# Ruling out fractional charges with products of consecutive integers: 6 electrons in 6 orbitals of dimethyl peroxide with its O2–O3–C4 angle at 85°

Dimethyl peroxide (C₂H₆O₂, SMILES COOC, with its heavy atoms numbered from the left), with its O2–O3–C4 angle set to 85°. Bond lengths in Å: O2–O3 1.42; O3–C4 1.40; C4–H8 1.09. We keep 6 electrons in 6 atom-centred combinations of RHF/cc-pVDZ orbitals, and freeze the other 28. They are 1 = sp(O3→C4), 2 = sp(C4→O3), 3 = sp(O2→O3), 4 = sp(O3→O2), 5 = sp(C4→H8), 6 = s(H8). Only h_pp and the Coulomb integrals (pp|qq) are kept, with the mean field of the other repulsion integrals included in h.

H = Σ h_pq E_pq + ½ Σ (pq|rs) (E_pq E_rs − δ_qr E_ps), where E_pq = a†_p↑ a_q↑ + a†_p↓ a_q↓. It is defined by these rounded integrals, in units of 10 millihartree, with h_pq = h_qp and (pq|rs) = (qp|rs) = (rs|pq). Any others are zero.
h11 = −341, h22 = −273, h33 = −244, h44 = −314, h55 = −252, h66 = −192
(11|11) = 105, (11|22) = 53, (11|33) = 40, (11|44) = 82, (11|55) = 40, (11|66) = 28, (22|22) = 76, (22|33) = 32, (22|44) = 42, (22|55) = 65, (22|66) = 38, (33|33) = 95, (33|44) = 49, (33|55) = 26, (33|66) = 19, (44|44) = 93, (44|55) = 32, (44|66) = 24, (55|55) = 82, (55|66) = 50, (66|66) = 80

Proved bounds with decimals are rounded down, and the gaps between bounds come from the printed numbers. Means, estimates and other approximate numbers below are rounded one at a time, so a list of them can miss its exact total in the last digit, and one that shows as zero may just be small. The bounds and gains that are used to compare choices come from unrounded coefficients, so a proof with rounded ones can differ from them. Choices that are combined are tuned again together, so their gains do not simply add.

With no hopping, H depends only on the occupations n_p, which are 0, 1 or 2 and add up to 6:
H = Σ h_pp n_p + ½ Σ (pp|pp) n_p (n_p − 1) + Σ_{p<q} (pp|qq) n_p n_q.
Its lowest value E belongs to the best way of assigning whole electrons to the atoms' orbitals. Finding that is hard in general, and a lower bound that is to stay tight as a real molecule's bonds are pulled apart has to solve a problem of this type. The aim is to prove which assignment is best without listing them all.

## Letting the occupations be any real numbers

Eliminate n6 with the total, and complete the square in each of the others. The weights are all positive, and the constant that is left gives E ≥ −1010.36. All the squares vanish when every orbital has the same potential, as in electronegativity equalization, which happens at
n ≈ (1.58, 0.61, 1.17, 0.93, 0.99, 0.72).

## A good assignment

Rounding these so as to keep their total gives the occupations 111111, with the energy −996. Now try moving one electron at a time.
From 111111, the best moves change the energy by −3 for 2 → 1, 9 for 2 → 4, 6 for 5 → 1 and 7 for 5 → 2. Take 2 → 1.
From 201111, the best moves change the energy by 3 for 1 → 2, 12 for 1 → 4, 9 for 5 → 2 and 11 for 6 → 5. None of them lowers it, so E ≤ −999.

## Using that they are integers

Any sum q of occupations, with signs, is an integer, so (q − k)(q − k − 1) ≥ 0 for every integer k. Products of any two of the n_p and 2 − n_p are nonnegative too. We may subtract positive multiples of these from H, so long as its quadratic part stays positive, and complete the squares again. A product can help only if it is negative where the bound is now reached. And if the proof is to be exact, the product must be zero for the best assignment.

So in each round we use the unrounded occupations to evaluate (q − k)(q − k − 1) for every short sum q, with the k that makes it lowest, and every product of two of the n_p and 2 − n_p. Each table below has up to ten of the negative ones, picked to favour those that are short, strongly negative, and zero for our assignment. Rounding their tuned multiples can make the quadratic part negative, so we try five choices of safety margin and number of decimals, and keep the first whose bound rounds up to the highest integer.

## Round 1

With sums of up to four occupations, there are 302 products to choose from.

| product | its value there | gain, if it alone is added (computed) |
| --- | --- | --- |
| (n1 − 1)(n1 − 2) | −0.24 | 2.5 |
| (n3 − 1)(n3 − 2) | −0.14 | 1.0 |
| n2 (n2 − 1) | −0.24 | 1.4 |
| n6 (n6 − 1) | −0.20 | 2.1 |
| (n1 + n4 − 2)(n1 + n4 − 3) | −0.25 | 6.6 |
| (n1 + n5 − 2)(n1 + n5 − 3) | −0.25 | 1.0 |
| (n2 + n4 − 1)(n2 + n4 − 2) | −0.25 | 1.1 |
| (n2 + n5 − 1)(n2 + n5 − 2) | −0.24 | 3.1 |
| (n2 + n6 − 1)(n2 + n6 − 2) | −0.22 | 0.8 |
| (n4 + n6 − 1)(n4 + n6 − 2) | −0.23 | 1.1 |

Each of these is zero for 201111.

Tuning all the multiples together, and leaving out those that add little, subtract
4(n1 − 1)(n1 − 2) + 12(n3 − 1)(n3 − 2) + 12 n6 (n6 − 1) + 13(n1 + n4 − 2)(n1 + n4 − 3) + 12(n2 + n5 − 1)(n2 + n5 − 2) + 4(n2 + n6 − 1)(n2 + n6 − 2)
Completing the squares exactly then gives E ≥ −999.68.

## Result

Every assignment has an integer energy, so the bound can be rounded up. That proves that E = −999 exactly for this Hamiltonian, and that no assignment is better than 201111. Letting the occupations be any real numbers made the first bound too low by about 114 millihartree.

# The same method for 6 electrons in 6 orbitals of dimethyl peroxide with its O2–O3–C4 angle at 125°

Dimethyl peroxide (C₂H₆O₂, SMILES COOC, with its heavy atoms numbered from the left), with its O2–O3–C4 angle set to 125°. Bond lengths in Å: O2–O3 1.42; O3–C4 1.40; C4–H8 1.09. We keep 6 electrons in 6 atom-centred combinations of RHF/cc-pVDZ orbitals, and freeze the other 28. They are 1 = sp(O3→C4), 2 = sp(C4→O3), 3 = sp(O2→O3), 4 = sp(O3→O2), 5 = sp(C4→H8), 6 = s(H8). Only h_pp and the Coulomb integrals (pp|qq) are kept, with the mean field of the other repulsion integrals included in h.

H = Σ h_pq E_pq + ½ Σ (pq|rs) (E_pq E_rs − δ_qr E_ps), where E_pq = a†_p↑ a_q↑ + a†_p↓ a_q↓. It is defined by these rounded integrals, in units of 10 millihartree, with h_pq = h_qp and (pq|rs) = (qp|rs) = (rs|pq). Any others are zero.
h11 = −348, h22 = −264, h33 = −227, h44 = −315, h55 = −250, h66 = −190
(11|11) = 108, (11|22) = 53, (11|33) = 39, (11|44) = 83, (11|55) = 40, (11|66) = 27, (22|22) = 74, (22|33) = 25, (22|44) = 40, (22|55) = 64, (22|66) = 37, (33|33) = 95, (33|44) = 50, (33|55) = 21, (33|66) = 16, (44|44) = 96, (44|55) = 32, (44|66) = 24, (55|55) = 81, (55|66) = 50, (66|66) = 81

With no hopping, H depends only on the occupations n_p, which are 0, 1 or 2 and add up to 6:
H = Σ h_pp n_p + ½ Σ (pp|pp) n_p (n_p − 1) + Σ_{p<q} (pp|qq) n_p n_q.
Its lowest value E belongs to the best way of assigning whole electrons to the atoms' orbitals.

## Letting the occupations be any real numbers

Eliminate n6 with the total, and complete the square in each of the others. The weights are all positive, and the constant that is left gives E ≥ −1008.87. All the squares vanish when every orbital has the same potential, as in electronegativity equalization, which happens at
n ≈ (1.75, 0.52, 1.12, 0.78, 1.10, 0.73).

## A good assignment

Rounding these so as to keep their total gives the occupations 201111, with the energy −999. Now try moving one electron at a time.
From 201111, the best moves change the energy by 6 for 1 → 2, 11 for 4 → 2, 11 for 5 → 2 and 10 for 6 → 5. None of them lowers it, so E ≤ −999.

## Round 1

With sums of up to four occupations, there are 302 products to choose from.

| product | its value there | gain, if it alone is added (computed) |
| --- | --- | --- |
| (n1 − 1)(n1 − 2) | −0.19 | 0.9 |
| n2 (n2 − 1) | −0.25 | 2.1 |
| n4 (n4 − 1) | −0.17 | 0.6 |
| n6 (n6 − 1) | −0.20 | 2.0 |
| (n1 + n4 − 2)(n1 + n4 − 3) | −0.25 | 5.8 |
| (n1 + n6 − 2)(n1 + n6 − 3) | −0.25 | 2.3 |
| (n2 + n3 − 1)(n2 + n3 − 2) | −0.23 | 1.1 |
| (n2 + n5 − 1)(n2 + n5 − 2) | −0.24 | 2.9 |
| (n2 − n5 + 1)(n2 − n5) | −0.24 | 0.5 |
| (n4 + n6 − 1)(n4 + n6 − 2) | −0.25 | 2.3 |

Each of these is zero for 201111.

Tuning all the multiples together, and leaving out those that add little, subtract
2 n2 (n2 − 1) + 3 n4 (n4 − 1) + 9 n6 (n6 − 1) + 17(n1 + n4 − 2)(n1 + n4 − 3) + 12(n2 + n5 − 1)(n2 + n5 − 2)
Completing the squares exactly then gives E ≥ −999.21.

## Result

Every assignment has an integer energy, so the bound can be rounded up. That proves that E = −999 exactly for this Hamiltonian, and that no assignment is better than 201111. Letting the occupations be any real numbers made the first bound too low by about 99 millihartree.

# The same method for 7 electrons in 6 orbitals of NF⁺ at 1.40 Å

NF⁺, with its nuclei 1.40 Å apart along z. We keep 7 electrons in 6 atom-centred combinations of ROHF/cc-pVDZ orbitals of the doublet, and freeze the other 8. They are 1 = py(F), 2 = px(F), 3 = sp(N→F), 4 = sp(F→N), 5 = px(N), 6 = py(N). Only h_pp and the Coulomb integrals (pp|qq) are kept, with the mean field of the other repulsion integrals included in h.

H = Σ h_pq E_pq + ½ Σ (pq|rs) (E_pq E_rs − δ_qr E_ps), where E_pq = a†_p↑ a_q↑ + a†_p↓ a_q↓. It is defined by these rounded integrals, in units of 5 millihartree, with h_pq = h_qp and (pq|rs) = (qp|rs) = (rs|pq). Any others are zero.
h11 = −1069, h22 = −1072, h33 = −829, h44 = −1164, h55 = −730, h66 = −723
(11|11) = 187, (11|22) = 169, (11|33) = 85, (11|44) = 177, (11|55) = 69, (11|66) = 70, (22|22) = 188, (22|33) = 85, (22|44) = 178, (22|55) = 70, (22|66) = 69, (33|33) = 174, (33|44) = 103, (33|55) = 146, (33|66) = 141, (44|44) = 218, (44|55) = 80, (44|66) = 79, (55|55) = 159, (55|66) = 138, (66|66) = 148

With no hopping, H depends only on the occupations n_p, which are 0, 1 or 2 and add up to 7:
H = Σ h_pp n_p + ½ Σ (pp|pp) n_p (n_p − 1) + Σ_{p<q} (pp|qq) n_p n_q.
Its lowest value E belongs to the best way of assigning whole electrons to the atoms' orbitals.

## Letting the occupations be any real numbers

Eliminate n6 with the total, and complete the square in each of the others. The weights are all positive, and the constant that is left gives E ≥ −4325.66. All the squares vanish when every orbital has the same potential, as in electronegativity equalization, which happens at
n ≈ (1.41, 1.41, 0.77, 2.06, 0.65, 0.70).

## A good assignment

Rounding these so as to keep their total gives the occupations 111211, with the energy −4257. Now try moving one electron at a time.
From 111211, the best moves change the energy by −57 for 5 → 1, −58 for 5 → 2, −58 for 6 → 1 and −57 for 6 → 2. Take 5 → 2.
From 121201, the best moves change the energy by 1 for 2 → 1, 4 for 3 → 5, 18 for 3 → 6 and 1 for 6 → 5. None of them lowers it, so E ≤ −4315.

## Round 1

With sums of up to four occupations, there are 302 products to choose from.

| product | its value there | gain, if it alone is added (computed) |
| --- | --- | --- |
| (n1 − 1)(n1 − 2) | −0.24 | 2.5 |
| (n2 − 1)(n2 − 2) | −0.24 | 2.5 |
| n3 (n3 − 1) | −0.17 | 0.7 |
| n5 (n5 − 1) | −0.23 | 1.6 |
| n6 (n6 − 1) | −0.21 | 1.1 |
| (n1 + n4 − 3)(n1 + n4 − 4) | −0.25 | 3.0 |
| (n2 + n4 − 3)(n2 + n4 − 4) | −0.25 | 3.1 |
| (n3 + n5 − 1)(n3 + n5 − 2) | −0.24 | 2.0 |
| (n3 + n6 − 1)(n3 + n6 − 2) | −0.25 | 2.5 |
| (n5 + n6 − 1)(n5 + n6 − 2) | −0.23 | 1.8 |

Each of these is zero for 121201.

Tuning all the multiples together, and leaving out those that add little, subtract
8 n5 (n5 − 1) + 6 n6 (n6 − 1) + 6(n1 + n4 − 3)(n1 + n4 − 4) + 11(n2 + n4 − 3)(n2 + n4 − 4) + 10(n5 + n6 − 1)(n5 + n6 − 2)
Completing the squares exactly then gives E ≥ −4316.25.

## Round 2

With the best multiples the quadratic part becomes flat in some directions, so the bound is now reached on a whole line or plane, and what matters is a product's mean over a distribution there. The distribution that the products so far can't rule out has means and variances of about
(1.20, 1.69, 1.11, 2.00, 0.12, 0.88) and (0.21, 0.17, 0.00, 0.00, 0.11, 0.11).

| product | its mean there | gain, if it alone is added (computed) |
| --- | --- | --- |
| (n2 − 1)(n2 − 2) | −0.05 | 0.1 |
| (n3 − 1)(n3 − 2) | −0.10 | 0.1 |
| (n1 + n2 − 2)(n1 + n2 − 3) | −0.10 | 0.1 |
| (n2 + n5 − 1)(n2 + n5 − 2) | −0.15 | 0.1 |
| (n2 − n6)(n2 − n6 − 1) | −0.15 | 0.1 |
| (n3 + n4 − 3)(n3 + n4 − 4) | −0.10 | 0.1 |
| (n1 + n2 − n3 − 1)(n1 + n2 − n3 − 2) | −0.17 | 0.2 |
| (n2 + n5 − n3)(n2 + n5 − n3 − 1) | −0.20 | 0.1 |
| (n2 + n5 − n4 + 1)(n2 + n5 − n4) | −0.15 | 0.1 |
| (n2 − n3 − n6 + 1)(n2 − n3 − n6) | −0.20 | 0.1 |

Each of these is zero for 121201.

Tuning all the multiples together, and leaving out those that add little, subtract in all
7.6 n5 (n5 − 1) + 6.6 n6 (n6 − 1) + 7.7(n1 + n4 − 3)(n1 + n4 − 4) + 9.8(n2 + n4 − 3)(n2 + n4 − 4) + 10.7(n5 + n6 − 1)(n5 + n6 − 2) + 2(n1 + n2 − 2)(n1 + n2 − 3) + 1.5(n1 + n2 − n3 − 1)(n1 + n2 − n3 − 2)
Completing the squares exactly then gives E ≥ −4315.82.

## Result

Every assignment has an integer energy, so the bound can be rounded up. That proves that E = −4315 exactly for this Hamiltonian, and that no assignment is better than 121201. Letting the occupations be any real numbers made the first bound too low by about 53 millihartree.

# The same method for 7 electrons in 6 orbitals of NF⁺ at 2.40 Å

NF⁺, with its nuclei 2.40 Å apart along z. We keep 7 electrons in 6 atom-centred combinations of ROHF/cc-pVDZ orbitals of the doublet, and freeze the other 8. They are 1 = py(F), 2 = px(F), 3 = p(N→F), 4 = p(F→N), 5 = px(N), 6 = py(N). Only h_pp and the Coulomb integrals (pp|qq) are kept, with the mean field of the other repulsion integrals included in h.

H = Σ h_pq E_pq + ½ Σ (pq|rs) (E_pq E_rs − δ_qr E_ps), where E_pq = a†_p↑ a_q↑ + a†_p↓ a_q↓. It is defined by these rounded integrals, in units of 5 millihartree, with h_pq = h_qp and (pq|rs) = (qp|rs) = (rs|pq). Any others are zero.
h11 = −969, h22 = −970, h33 = −595, h44 = −960, h55 = −580, h66 = −578
(11|11) = 192, (11|22) = 172, (11|33) = 47, (11|44) = 167, (11|55) = 43, (11|66) = 43, (22|22) = 192, (22|33) = 47, (22|44) = 167, (22|55) = 43, (22|66) = 43, (33|33) = 143, (33|44) = 51, (33|55) = 133, (33|66) = 129, (44|44) = 180, (44|55) = 45, (44|66) = 45, (55|55) = 154, (55|66) = 135, (66|66) = 146

With no hopping, H depends only on the occupations n_p, which are 0, 1 or 2 and add up to 7:
H = Σ h_pp n_p + ½ Σ (pp|pp) n_p (n_p − 1) + Σ_{p<q} (pp|qq) n_p n_q.
Its lowest value E belongs to the best way of assigning whole electrons to the atoms' orbitals.

## Letting the occupations be any real numbers

Eliminate n6 with the total, and complete the square in each of the others. The weights are all positive, and the constant that is left gives E ≥ −3711.60. All the squares vanish when every orbital has the same potential, as in electronegativity equalization, which happens at
n ≈ (1.45, 1.50, 0.69, 1.77, 0.69, 0.90).

## A good assignment

Rounding these so as to keep their total gives the occupations 111211, with the energy −3647. Now try moving one electron at a time.
From 111211, the best moves change the energy by −48 for 3 → 1, −49 for 3 → 2, −45 for 5 → 1 and −46 for 5 → 2. Take 3 → 2.
From 120211, the best moves change the energy by 1 for 2 → 1, 9 for 4 → 1, 3 for 5 → 3 and 5 for 6 → 3. None of them lowers it, so E ≤ −3696.

## Round 1

With sums of up to four occupations, there are 302 products to choose from.

| product | its value there | gain, if it alone is added (computed) |
| --- | --- | --- |
| (n1 − 1)(n1 − 2) | −0.25 | 3.0 |
| (n2 − 1)(n2 − 2) | −0.25 | 3.6 |
| (n4 − 1)(n4 − 2) | −0.18 | 0.7 |
| n3 (n3 − 1) | −0.21 | 1.1 |
| n5 (n5 − 1) | −0.21 | 1.1 |
| (n2 + n6 − 2)(n2 + n6 − 3) | −0.24 | 1.0 |
| (n3 + n4 − 2)(n3 + n4 − 3) | −0.25 | 1.4 |
| (n3 + n6 − 1)(n3 + n6 − 2) | −0.24 | 1.8 |
| (n4 + n5 − 2)(n4 + n5 − 3) | −0.25 | 1.2 |
| (n5 + n6 − 1)(n5 + n6 − 2) | −0.24 | 2.0 |

Each of these is zero for 120211.

Tuning all the multiples together, and leaving out those that add little, subtract
8(n1 − 1)(n1 − 2) + 11(n2 − 1)(n2 − 2) + 7(n3 + n6 − 1)(n3 + n6 − 2) + 8(n5 + n6 − 1)(n5 + n6 − 2)
Completing the squares exactly then gives E ≥ −3703.48.

## Round 2

With the best multiples the quadratic part becomes flat in some directions, so the bound is now reached on a whole line or plane, and what matters is a product's mean over a distribution there. The distribution that the products so far can't rule out has means and variances of about
(1.00, 1.99, 0.61, 1.72, 0.69, 0.99) and (0.00, 0.01, 0.24, 0.00, 0.22, 0.00).

| product | its mean there | gain, if it alone is added (computed) |
| --- | --- | --- |
| (n4 − 1)(n4 − 2) | −0.20 | 0.5 |
| (n1 + n4 − 2)(n1 + n4 − 3) | −0.19 | 0.1 |
| (n1 − n4 + 1)(n1 − n4) | −0.20 | 0.3 |
| (n2 + n4 − 3)(n2 + n4 − 4) | −0.20 | 0.3 |
| (n2 − n4)(n2 − n4 − 1) | −0.17 | 0.0 |
| (n3 + n5 − 1)(n3 + n5 − 2) | −0.21 | 0.7 |
| (n4 + n6 − 2)(n4 + n6 − 3) | −0.20 | 0.3 |
| (n4 − n6)(n4 − n6 − 1) | −0.19 | 0.2 |
| (n1 + n3 + n5 − 2)(n1 + n3 + n5 − 3) | −0.21 | 0.3 |
| (n3 + n5 − n4 + 1)(n3 + n5 − n4) | −0.24 | 0.7 |

Each of these is zero for 120211.

Tuning all the multiples together, and leaving out those that add little, subtract in all
8(n1 − 1)(n1 − 2) + 11(n2 − 1)(n2 − 2) + 7(n3 + n6 − 1)(n3 + n6 − 2) + 7(n5 + n6 − 1)(n5 + n6 − 2) + 4(n3 + n5 − 1)(n3 + n5 − 2) + 2(n4 − n6)(n4 − n6 − 1)
Completing the squares exactly then gives E ≥ −3702.54.

## Round 3

With the best multiples the quadratic part becomes flat in some directions, so the bound is now reached on a whole line or plane, and what matters is a product's mean over a distribution there. The distribution that the products so far can't rule out has means and variances of about
(1.02, 1.91, 0.30, 1.80, 0.79, 1.18) and (0.02, 0.08, 0.04, 0.03, 0.22, 0.10).

| product | its mean there | gain, if it alone is added (computed) |
| --- | --- | --- |
| (n4 − 1)(n4 − 2) | −0.13 | 0.2 |
| n3 (n3 − 1) | −0.17 | 0.1 |
| (n1 + n3 − 1)(n1 + n3 − 2) | −0.21 | 0.1 |
| (n1 − n4 + 1)(n1 − n4) | −0.17 | 0.3 |
| (n2 + n4 − 3)(n2 + n4 − 4) | −0.19 | 0.3 |
| (n2 + n5 − 2)(n2 + n5 − 3) | −0.17 | 0.1 |
| (n2 − n3 − 1)(n2 − n3 − 2) | −0.23 | 0.1 |
| (n2 − n6)(n2 − n6 − 1) | −0.19 | 0.1 |
| (n1 + n2 − n3 − 2)(n1 + n2 − n3 − 3) | −0.23 | 0.1 |
| (n2 + n4 − n3 − 3)(n2 + n4 − n3 − 4) | −0.24 | 0.1 |

Each of these is zero for 120211.

Tuning all the multiples together, and leaving out those that add little, subtract in all
8(n1 − 1)(n1 − 2) + 11(n2 − 1)(n2 − 2) + 7(n3 + n6 − 1)(n3 + n6 − 2) + 7(n5 + n6 − 1)(n5 + n6 − 2) + 5(n3 + n5 − 1)(n3 + n5 − 2) + (n4 − n6)(n4 − n6 − 1) + 2(n4 − 1)(n4 − 2)
Completing the squares exactly then gives E ≥ −3702.37.

## Round 4

With the best multiples the quadratic part becomes flat in some directions, so the bound is now reached on a whole line or plane, and what matters is a product's mean over a distribution there. The distribution that the products so far can't rule out has means and variances of about
(1.07, 1.72, 0.33, 1.95, 0.71, 1.22) and (0.06, 0.20, 0.07, 0.05, 0.22, 0.05).

| product | its mean there | gain, if it alone is added (computed) |
| --- | --- | --- |
| (n6 − 1)(n6 − 2) | −0.12 | 0.2 |
| n3 (n3 − 1) | −0.15 | 0.3 |
| (n1 + n3 − 1)(n1 + n3 − 2) | −0.24 | 0.1 |
| (n1 + n6 − 2)(n1 + n6 − 3) | −0.21 | 0.1 |
| (n1 − n5)(n1 − n5 − 1) | −0.18 | 0.1 |
| (n2 + n4 − 3)(n2 + n4 − 4) | −0.17 | 0.2 |
| (n2 + n5 − 2)(n2 + n5 − 3) | −0.24 | 0.1 |
| (n2 − n3 − 1)(n2 − n3 − 2) | −0.21 | 0.1 |
| (n2 − n6)(n2 − n6 − 1) | −0.20 | 0.1 |
| (n3 + n4 − 2)(n3 + n4 − 3) | −0.20 | 0.2 |

Each of these is zero for 120211.

Tuning all the multiples together, and leaving out those that add little, subtract in all
8(n1 − 1)(n1 − 2) + 11(n2 − 1)(n2 − 2) + 7(n3 + n6 − 1)(n3 + n6 − 2) + 7(n5 + n6 − 1)(n5 + n6 − 2) + 5(n3 + n5 − 1)(n3 + n5 − 2) + 3(n4 − 1)(n4 − 2) + 2(n6 − 1)(n6 − 2)
Completing the squares exactly then gives E ≥ −3702.19.

Before leaving any out or rounding, this round's tuning reached about −3701.54 (computed, not proved). We allow at most four rounds, so we stop here.

## Result

Every assignment has an integer energy, so the bound can be rounded up. That proves that −3702 ≤ E ≤ −3696 for this Hamiltonian, which leaves open whether 120211 is the best assignment.

# The same method for H₁₀⁻ on a cubic lattice with spacing 1.25 Å

H₁₀⁻, on the sites (0,1,0), (0,2,0), (0,2,1), (0,3,0), (0,3,1), (1,0,2), (1,1,2), (1,2,1), (1,2,2), (1,3,1) of a cubic lattice with spacing 1.25 Å. We keep all 11 electrons, in 10 atom-centred combinations of ROHF/6-31G orbitals of the doublet. They are 1 = s(H1), 2 = s(H2), 3 = s(H3), 4 = s(H4), 5 = s(H5), 6 = s(H6), 7 = s(H7), 8 = s(H8), 9 = s(H9), 10 = s(H10). Only h_pp and the Coulomb integrals (pp|qq) are kept, with the mean field of the other repulsion integrals included in h.

H = Σ h_pq E_pq + ½ Σ (pq|rs) (E_pq E_rs − δ_qr E_ps), where E_pq = a†_p↑ a_q↑ + a†_p↓ a_q↓. It is defined by these rounded integrals, in millihartree, with h_pq = h_qp and (pq|rs) = (qp|rs) = (rs|pq). Any others are zero.
h1,1 = −2465, h2,2 = −2907, h3,3 = −3134, h4,4 = −2618, h5,5 = −2880, h6,6 = −2091, h7,7 = −2617, h8,8 = −3143, h9,9 = −2758, h10,10 = −2771
(1,1|1,1) = 676, (1,1|2,2) = 373, (1,1|3,3) = 279, (1,1|4,4) = 201, (1,1|5,5) = 181, (1,1|6,6) = 174, (1,1|7,7) = 188, (1,1|8,8) = 240, (1,1|9,9) = 167, (1,1|10,10) = 165, (2,2|2,2) = 791, (2,2|3,3) = 364, (2,2|4,4) = 378, (2,2|5,5) = 275, (2,2|6,6) = 138, (2,2|7,7) = 169, (2,2|8,8) = 286, (2,2|9,9) = 181, (2,2|10,10) = 229, (3,3|3,3) = 720, (3,3|4,4) = 266, (3,3|5,5) = 370, (3,3|6,6) = 171, (3,3|7,7) = 243, (3,3|8,8) = 363, (3,3|9,9) = 281, (3,3|10,10) = 266, (4,4|4,4) = 703, (4,4|5,5) = 364, (4,4|6,6) = 110, (4,4|7,7) = 138, (4,4|8,8) = 229, (4,4|9,9) = 165, (4,4|10,10) = 275, (5,5|5,5) = 778, (5,5|6,6) = 125, (5,5|7,7) = 170, (5,5|8,8) = 272, (5,5|9,9) = 235, (5,5|10,10) = 363, (6,6|6,6) = 650, (6,6|7,7) = 371, (6,6|8,8) = 185, (6,6|9,9) = 203, (6,6|10,10) = 130, (7,7|7,7) = 764, (7,7|8,8) = 290, (7,7|9,9) = 378, (7,7|10,10) = 185, (8,8|8,8) = 789, (8,8|9,9) = 366, (8,8|10,10) = 369, (9,9|9,9) = 727, (9,9|10,10) = 280, (10,10|10,10) = 699

With no hopping, H depends only on the occupations n_p, which are 0, 1 or 2 and add up to 11:
H = Σ h_pp n_p + ½ Σ (pp|pp) n_p (n_p − 1) + Σ_{p<q} (pp|qq) n_p n_q.
Its lowest value E belongs to the best way of assigning whole electrons to the atoms' orbitals.

## Letting the occupations be any real numbers

Eliminate n10 with the total, and complete the square in each of the others. The weights are all positive, and the constant that is left gives E ≥ −16248.5. All the squares vanish when every orbital has the same potential, as in electronegativity equalization, which happens at
n ≈ (1.21, 0.95, 1.12, 1.16, 1.02, 1.29, 0.94, 1.01, 1.12, 1.16).

## A good assignment

Rounding these so as to keep their total gives the occupations 1111121111, with the energy −16067. Now try moving one electron at a time.
From 1111121111, the best moves change the energy by 13 for 6 → 1, 23 for 6 → 3, 45 for 6 → 4 and 24 for 6 → 10. None of them lowers it, so E ≤ −16067.

## Round 1

With sums of up to four occupations, there are 2450 products to choose from.

| product | its value there | gain, if it alone is added (computed) |
| --- | --- | --- |
| (n1 − 1)(n1 − 2) | −0.17 | 11 |
| (n10 − 1)(n10 − 2) | −0.14 | 6 |
| (n4 − 1)(n4 − 2) | −0.13 | 6 |
| (n6 − 1)(n6 − 2) | −0.21 | 21 |
| (n1 + n10 − 2)(n1 + n10 − 3) | −0.23 | 17 |
| (n1 + n6 − 2)(n1 + n6 − 3) | −0.25 | 37 |
| (n3 + n6 − 2)(n3 + n6 − 3) | −0.24 | 20 |
| (n4 + n6 − 2)(n4 + n6 − 3) | −0.25 | 26 |
| (n6 + n10 − 2)(n6 + n10 − 3) | −0.25 | 25 |
| (n6 + n9 − 2)(n6 + n9 − 3) | −0.24 | 20 |

Each of these is zero for 1111121111.

Tuning all the multiples together, and leaving out those that add little, subtract
95(n1 − 1)(n1 − 2) + 81(n10 − 1)(n10 − 2) + 85(n4 − 1)(n4 − 2) + 78(n3 + n6 − 2)(n3 + n6 − 3) + 87(n6 + n9 − 2)(n6 + n9 − 3)
Completing the squares exactly then gives E ≥ −16181.7.

## Round 2

With the best multiples the quadratic part becomes flat in some directions, so the bound is now reached on a whole line or plane, and what matters is a product's mean over a distribution there. The distribution that the products so far can't rule out has means and variances of about
(1.02, 1.09, 1.18, 1.00, 1.13, 1.41, 0.91, 1.07, 1.19, 1.01) and (0.02, 0.00, 0.03, 0.00, 0.00, 0.11, 0.06, 0.01, 0.03, 0.01).

| product | its mean there | gain, if it alone is added (computed) |
| --- | --- | --- |
| (n3 − 1)(n3 − 2) | −0.12 | 2 |
| (n5 − 1)(n5 − 2) | −0.11 | 2 |
| (n6 − 1)(n6 − 2) | −0.13 | 6 |
| (n9 − 1)(n9 − 2) | −0.12 | 3 |
| (n1 + n6 − 2)(n1 + n6 − 3) | −0.21 | 9 |
| (n3 + n5 − 2)(n3 + n5 − 3) | −0.20 | 11 |
| (n5 + n9 − 2)(n5 + n9 − 3) | −0.20 | 9 |
| (n6 + n7 − 2)(n6 + n7 − 3) | −0.21 | 19 |
| (n6 + n8 − 2)(n6 + n8 − 3) | −0.19 | 8 |
| (n8 + n9 − 2)(n8 + n9 − 3) | −0.18 | 8 |

Each of these is zero for 1111121111.

Tuning all the multiples together, and leaving out those that add little, subtract in all
131(n1 − 1)(n1 − 2) + 155(n10 − 1)(n10 − 2) + 153(n4 − 1)(n4 − 2) + 38(n6 + n9 − 2)(n6 + n9 − 3) + 54(n3 − 1)(n3 − 2) + 74(n5 − 1)(n5 − 2) + 88(n9 − 1)(n9 − 2) + 69(n1 + n6 − 2)(n1 + n6 − 3) + 74(n3 + n5 − 2)(n3 + n5 − 3) + 162(n6 + n7 − 2)(n6 + n7 − 3) + 53(n6 + n8 − 2)(n6 + n8 − 3) + 32(n8 + n9 − 2)(n8 + n9 − 3)
Completing the squares exactly then gives E ≥ −16108.7.

## Round 3

With the best multiples the quadratic part becomes flat in some directions, so the bound is now reached on a whole line or plane, and what matters is a product's mean over a distribution there. The distribution that the products so far can't rule out has means and variances of about
(1.02, 1.27, 1.05, 1.02, 1.00, 1.18, 1.00, 1.19, 1.14, 1.14) and (0.02, 0.00, 0.05, 0.02, 0.00, 0.11, 0.08, 0.03, 0.12, 0.12).

| product | its mean there | gain, if it alone is added (computed) |
| --- | --- | --- |
| (n2 − 1)(n2 − 2) | −0.19 | 11 |
| (n8 − 1)(n8 − 2) | −0.12 | 7 |
| (n1 + n2 − 2)(n1 + n2 − 3) | −0.20 | 14 |
| (n2 + n4 − 2)(n2 + n4 − 3) | −0.20 | 11 |
| (n2 + n5 − 2)(n2 + n5 − 3) | −0.19 | 6 |
| (n2 + n6 − 2)(n2 + n6 − 3) | −0.16 | 4 |
| (n2 + n8 − 2)(n2 + n8 − 3) | −0.23 | 13 |
| (n2 − n5)(n2 − n5 − 1) | −0.19 | 5 |
| (n3 + n8 − 2)(n3 + n8 − 3) | −0.18 | 7 |
| (n8 + n10 − 2)(n8 + n10 − 3) | −0.19 | 9 |

Each of these is zero for 1111121111.

Tuning all the multiples together, and leaving out those that add little, subtract in all
118(n1 − 1)(n1 − 2) + 133(n10 − 1)(n10 − 2) + 127(n4 − 1)(n4 − 2) + 37(n6 + n9 − 2)(n6 + n9 − 3) + 58(n3 − 1)(n3 − 2) + 86(n5 − 1)(n5 − 2) + 73(n9 − 1)(n9 − 2) + 58(n1 + n6 − 2)(n1 + n6 − 3) + 66(n3 + n5 − 2)(n3 + n5 − 3) + 150(n6 + n7 − 2)(n6 + n7 − 3) + 47(n6 + n8 − 2)(n6 + n8 − 3) + 43(n8 + n9 − 2)(n8 + n9 − 3) + 64(n1 + n2 − 2)(n1 + n2 − 3) + 55(n2 + n4 − 2)(n2 + n4 − 3) + 30(n2 + n6 − 2)(n2 + n6 − 3) + 27(n3 + n8 − 2)(n3 + n8 − 3) + 50(n8 + n10 − 2)(n8 + n10 − 3)
Completing the squares exactly then gives E ≥ −16077.5.

## Round 4

With the best multiples the quadratic part becomes flat in some directions, so the bound is now reached on a whole line or plane, and what matters is a product's mean over a distribution there. The distribution that the products so far can't rule out has means and variances of about
(1.28, 1.01, 1.13, 1.02, 1.06, 1.17, 1.03, 0.99, 1.15, 1.16) and (0.20, 0.01, 0.11, 0.02, 0.06, 0.09, 0.08, 0.00, 0.13, 0.14).

| product | its mean there | gain, if it alone is added (computed) |
| --- | --- | --- |
| (n1 + n10 − 2)(n1 + n10 − 3) | −0.13 | 0 |
| (n1 + n3 − 2)(n1 + n3 − 3) | −0.13 | 1 |
| (n1 + n7 − 2)(n1 + n7 − 3) | −0.18 | 1 |
| (n3 + n9 − 2)(n3 + n9 − 3) | −0.13 | 1 |
| (n5 + n10 − 2)(n5 + n10 − 3) | −0.13 | 0 |
| (n7 + n9 − 2)(n7 + n9 − 3) | −0.14 | 3 |
| (n9 + n10 − 2)(n9 + n10 − 3) | −0.16 | 1 |
| (n3 + n6 + n9 − 3)(n3 + n6 + n9 − 4) | −0.20 | 1 |
| (n5 + n6 + n10 − 3)(n5 + n6 + n10 − 4) | −0.19 | 1 |
| (n6 + n9 + n10 − 3)(n6 + n9 + n10 − 4) | −0.20 | 3 |

Each of these is zero for 1111121111.

Tuning all the multiples together, and leaving out those that add little, subtract in all
83.9(n1 − 1)(n1 − 2) + 110.4(n10 − 1)(n10 − 2) + 115.1(n4 − 1)(n4 − 2) + 31.6(n6 + n9 − 2)(n6 + n9 − 3) + 48.8(n3 − 1)(n3 − 2) + 94.6(n5 − 1)(n5 − 2) + 63.3(n9 − 1)(n9 − 2) + 68.3(n1 + n6 − 2)(n1 + n6 − 3) + 48.8(n3 + n5 − 2)(n3 + n5 − 3) + 156.3(n6 + n7 − 2)(n6 + n7 − 3) + 44.1(n6 + n8 − 2)(n6 + n8 − 3) + 45.1(n8 + n9 − 2)(n8 + n9 − 3) + 81(n1 + n2 − 2)(n1 + n2 − 3) + 48.6(n2 + n4 − 2)(n2 + n4 − 3) + 15.4(n2 + n6 − 2)(n2 + n6 − 3) + 34.5(n3 + n8 − 2)(n3 + n8 − 3) + 61.7(n8 + n10 − 2)(n8 + n10 − 3) + 22.3(n1 + n3 − 2)(n1 + n3 − 3) + 22.7(n7 + n9 − 2)(n7 + n9 − 3) + 10.8(n9 + n10 − 2)(n9 + n10 − 3) + 20.6(n3 + n6 + n9 − 3)(n3 + n6 + n9 − 4) + 20.4(n6 + n9 + n10 − 3)(n6 + n9 + n10 − 4)
Completing the squares exactly then gives E ≥ −16067.4.

## Result

Every assignment has an integer energy, so the bound can be rounded up. That proves that E = −16067 exactly for this Hamiltonian, and that no assignment is better than 1111121111. Letting the occupations be any real numbers made the first bound too low by about 182 millihartree.